Weighted clusters for the spin-1 XY model with single-ion anisotropy on an eight-coordinated hexagonal net, J = (1, −0.6), Δ = 0, D = −0.5

Spins 1 sit on an infinite eight-coordinated hexagonal net. Its 3D cell has three sites (A1 to A3), and A2(2,1,0) is A2 shifted by (2,1,0) cells. Each cell's twelve bonds form two symmetry classes:
class 1, J₁ = 1: A1–A2, A1–A2(2,1,0), A1–A3(0,0,1), A1–A3(1,−1,1), A2–A3, A2–A3(−1,−2,0) (making separate nets)
class 2, J₂ = −0.6: A1–A1(0,1,0), A1–A1(1,1,0), A2–A2(1,0,0), A2–A2(0,1,0), A3–A3(1,0,0), A3–A3(1,1,0) (making sheets)
H = Σ J (SˣᵢSˣⱼ + SʸᵢSʸⱼ + Δ SᶻᵢSᶻⱼ) + D Σ (Sᶻᵢ)² counts each bond once, with Δ = 0, D = −0.5 and ħ = 1. Bound the ground-state energy per site, e.

Bounds are rounded outwards (lower ones down, upper ones up), and the levels in the term-by-term sum down. Gaps and percentages come from the printed numbers.

Let t₁, t₂ be the means of ⟨SˣSˣ + SʸSʸ⟩ over each class, z₁, z₂ those of ⟨SᶻSᶻ⟩ over each class and q that of ⟨(Sᶻ)²⟩ over the sites. Then e = 2t₁ − 1.2 t₂ − 0.5 q. One bond splits by its total Sᶻ, with levels ±√2, 0, −1, 1, 0 in class 1; ±√0.72, 0, 0.6, −0.6, 0 in class 2. (Sᶻ)² is 0 or 1. Term by term, e ≥ −2 × 1.4143 − 2 × 0.8486 − 0.5 = −5.0258.

Any state bounds e from above. These repeat a unit along the given cell vectors, perhaps with commuting or disjoint gates on top, so that interval arithmetic can evaluate them on the infinite lattice.
optimized unit | repeated by | e ≤
six unentangled spins | (1,0,0) (0,1,0) (0,0,2) | −3.4548
one 7-site and one 5-site cluster | (1,2,0) (1,0,0) (0,0,2) | −3.4738
one 7-site and one 5-site cluster joined by four 3-site gates | (1,2,0) (1,0,0) (0,0,2) | −3.4878

For Anderson's cluster bound, spread one cell's total couplings, 6 for t₁, −3.6 for t₂, 0 for z₁, 0 for z₂ and −1.5 for q, over the matching terms in a cluster, to make an operator W. Averaged over its symmetry copies, ⟨W⟩ = 3e in the ground state, so e ≥ λ/3 for its lowest eigenvalue λ. The weights can be tuned, and other terms added with weights that cancel over equivalent places, since neither changes that average. These are five of 37 clusters tried with tuned weights, each the best trade-off of bound and simplicity in its size range, except IV, picked as a weaker contrast:
I, a square with one of its 24 neighbours: A1, A2, A2(1,0,0), A1(−1,−1,0), A1(−1,0,0)
II, a class-1 bond with four of its 14 neighbours: A1, A2, A2(1,0,0), A1(−1,−1,0), A1(−2,−1,0), A2(2,1,0)
III, A1 with six of its eight neighbours: A1, A1(−1,−1,0), A1(0,−1,0), A1(0,1,0), A1(1,1,0), A2, A3(0,0,1)
IV, a class-2 bond with four of its 14 neighbours and one further site: A1, A1(0,1,0), A1(−1,0,0), A1(1,1,0), A2(1,1,0), A1(0,−1,0), A1(0,2,0)
V, A1 with its eight neighbours: A1, A1(0,1,0), A1(0,−1,0), A1(1,1,0), A1(−1,−1,0), A2, A3(0,0,1), A2(2,1,0), A3(1,−1,1)

The table has certified lower bounds on e, with the number of free weights in brackets. The gap is from a row's best bound to the best trial state's energy, relative to 3.1545, that state's depth below the infinite-temperature energy −1/3.
cluster | sites | bonds by class | equal weights | tuned weights | added pair terms | added three-site terms | gap | seconds
I | 5 | 2+3 | −3.9454 | −3.9164 (10) | −3.9015 (19) | −3.9008 (44) | 13% | 1
II | 6 | 4+2 | −3.8317 | −3.7942 (6) | −3.7941 (8) | −3.7939 (17) | 9.7% | 1
III | 7 | 2+4 | −3.7460 | −3.7435 (5) | −3.7435 (12) | −3.7435 (28) | 8.1% | 0.8
IV | 7 | 2+5 | −3.8947 | −3.8569 (7) | −3.8280 (12) | −3.8275 (27) | 11% | 3
V | 9 | 4+4 | −3.6452 | −3.6448 (2) | −3.6448 (5) | not run | 5.0% | 4
On V, tuned weights close 0.25% of the gap from −3.6452 and added pair terms none. The 6 sites of II beat the 7 of IV by 0.0336.

Number the sites of V from 1 to 9. Each row's terms share its weight evenly.
for | terms | equal weight | mean in a ground state of that W | tuned weight
t₁ | 1–6, 1–7, 1–8, 1–9 | 6 | −1.071 | 6
t₂ | 1–2, 1–3, 1–4, 1–5 | −3.6 | 1.041 | −3.6
z₁ | 1–6, 1–7, 1–8, 1–9 | 0 | −0.078 | 0
z₂ | 1–2, 1–3, 1–4, 1–5 | 0 | −0.048 | 0
q | 1 | −1/6 | 0.504 | −0.2
q | 2, 3, 4, 5 | −2/3 | 0.517 | −0.5
q | 6, 7, 8, 9 | −2/3 | 0.501 | −0.8
Equal weights let q be 0.501 on site 6 but 0.517 on the equivalent site 2. Tuning gives these two terms the weights −0.20 and −0.13, and both means become 0.505 in a mixture of the tuned W's lowest states. For total Sᶻ = 0, 1, 2, 3, 4, W's lowest levels are −10.9342, −10.8776, −10.7042, −10.4032, −9.9534, and no other sector goes below the least of them. With these rounded weights, interval Cholesky factorization proves W ≥ −10.9343, so e ≥ −3.6448.

So −3.6448 ≤ e ≤ −3.4878, which is 0.0330 to 0.1900 below the unentangled state's −3.4548.
uncertified mean | optimum of cluster V | best trial state | difference × coefficient in e
t₁ | −1.0703 | −1.0223 | 0.0960
t₂ | 1.0429 | 0.9872 | 0.0668
z₁ | −0.0783 | −0.0351 | 0.0000
z₂ | −0.0481 | 0.0000 | 0.0000
q | 0.5056 | 0.5171 | −0.0058
The last column adds up to 0.1570, which is cluster V's gap.

Retuning cluster III, without added terms, at other values of D gives these bounds, beside some of its uncertified means:
D | e ≥ | q
−1.1 | −4.0513 | 0.52
−0.9 | −3.9471 | 0.52
−0.7 | −3.8445 | 0.51
−0.3 | −3.6441 | 0.49
−0.1 | −3.5462 | 0.49
0.3 | −3.3552 | 0.47
Used as a trial state at another D, the original ground state has energy e + (q)(D + 0.5), which can't be below that row's bound. Since e ≤ −3.4878, D = 0.3 gives q ≥ (−3.3552 + 3.4878)/0.8 ≥ 0.165 and D = −1.1 gives q ≤ (−4.0513 + 3.4878)/(−0.6) ≤ 0.940.